Sums of squares for the domain-wall-conserving Ising chain

Each site n ∈ ℤ has a spin ½, with Pauli matrices Xₙ, Yₙ, Zₙ, and

H = Σₙ [−Zₙ + XₙZₙ₊₁Xₙ₊₂ + 2 XₙXₙ₊₁ − Xₙ].

Bound the ground-state energy per site, e, by writing H as a constant plus squares.

Bounds are rounded outwards (lower ones down, upper ones up), but values after ≈ are rounded to the nearest. Gaps come from the printed numbers.

Term by term, e ≥ −5. Anticommuting terms do better: (−Z₁ + X₁Z₂X₃ + 2X₁X₂)² = 6, which leaves −X₁, so e ≥ −√6 − 1 ≥ −3.450.

A square A†A has a nonnegative mean, and a Pauli string's lies in [−1, 1]. Write ≃ for equality once summed over translates.
A = 4 − X₂ − 2Z₂ + 2X₁X₂ + 2X₂X₃ + 2X₁Z₂X₃ has A†A = 33 − 4X₁ − 8X₂ − 16Z₂ − 4X₃ + 16X₁X₂ + 16X₂X₃ + 16X₁Z₂X₃ ≃ 33 − 16X₁ − 16Z₁ + 32X₁X₂ + 16X₁Z₂X₃.
The summand of H is then ≃ 0.0625 A†A − 2.0625, so e ≥ −2.0625.

A better choice:
B = 4 − X₁ − X₂ + 4X₁X₂ + 4iX₁Y₂ + 4X₁Z₂X₃ has B†B = 66 − 16X₁ − 16X₂ − 32Z₂ + 34X₁X₂ + 8X₁Z₂ + 32X₂X₃ − 8Z₂X₃ + 32X₁Z₂X₃ ≃ 66 − 32X₁ − 32Z₁ + 66X₁X₂ + 8X₁Z₂ − 8Z₁X₂ + 32X₁Z₂X₃.
C = 4 − X₂ − X₃ + 4X₂X₃ + 4iY₂X₃ + 4X₁Z₂X₃ has C†C = 66 − 16X₂ − 32Z₂ − 16X₃ + 32X₁X₂ − 8X₁Z₂ + 34X₂X₃ + 8Z₂X₃ + 32X₁Z₂X₃ ≃ 66 − 32X₁ − 32Z₁ + 66X₁X₂ − 8X₁Z₂ + 8Z₁X₂ + 32X₁Z₂X₃.
D = 4 − X₁ − 3Z₁ − X₂ + 2X₁X₂ + 3X₁Z₂X₃ has D†D = 40 − 12X₁ − 24Z₁ − 12X₂ + 18X₁X₂ + 6Z₁X₂ − 6Z₂X₃ + 24X₁Z₂X₃ ≃ 40 − 24X₁ − 24Z₁ + 18X₁X₂ + 24X₁Z₂X₃.
The summand of H is then ≃ (5/336) B†B + (5/336) C†C + (1/504) D†D − 515/252, so e ≥ −515/252 ≈ −2.0437.

Matrix-product states of bond dimension χ give e ≤ −2.001 (χ = 2), −2.0061 (χ = 4) and −2.0065 (χ = 8 to 32). From its unrounded means, the best has ⟨B†B⟩ = 0.11, ⟨C†C⟩ = 0.11 and ⟨D†D⟩ = 17.02. With their weights these contribute 0.0016 + 0.0016 + 0.0338 = 0.0370, which up to rounding is its excess over −515/252. The best product state found has −2.00000, which puts the correlation energy at about 0.00650. Gaps to −2.0065 below are fractions of that.

A semidefinite program finds the best squares built from all strings, of limited length, in a window of sites, with leftover terms of H bounded by their size:

most factors | most sites spanned | window | strings | e ≥ | gap | time
1 | 1 | 4 | 13 | −3.233 | 189× | 0.02 s
1 | 1 | 12 | 37 | −3.219 | 187× | 0.04 s
2 | 2 | 4 | 40 | −2.030 | 362% | 0.04 s
2 | 2 | 10 | 112 | −2.0166 | 155% | 0.4 s
2 | 3 | 6 | 100 | −2.021 | 223% | 0.2 s
3 | 3 | 4 | 112 | −2.030 | 362% | 0.2 s
3 | 3 | 6 | 208 | −2.020 | 208% | 4 s
2 | 3 | 10 | 184 | −2.0143 | 120% | 3 s

So −2.0143 ≤ e ≤ −2.0065. The lower bound comes from the row (2, 3, 10), by a separate certificate that is not printed. The row (2, 2, 10) falls from −2.0166 to −2.024 when the squares may not use XₙXₙ₊₁ anywhere, −2.023 without YₙXₙ₊₁, −2.023 without XₙYₙ₊₁, −2.022 without the identity, −2.020 without Zₙ, −2.018 without Xₙ, −2.018 without Yₙ and −2.017 without ZₙXₙ₊₁. Other strings, which it uses no more than these, were not tested.

uncertified mean | best row's optimum | trial state
Zₙ | 0.250 | 0.155
XₙZₙ₊₁Xₙ₊₂ | −0.249 | −0.154
XₙXₙ₊₁ | −0.742 | −0.839
Xₙ | 0.032 | 0.020
XₙZₙ₊₁ | −0.0005 | 0.0001
ZₙXₙ₊₁ | −0.0005 | 0.0001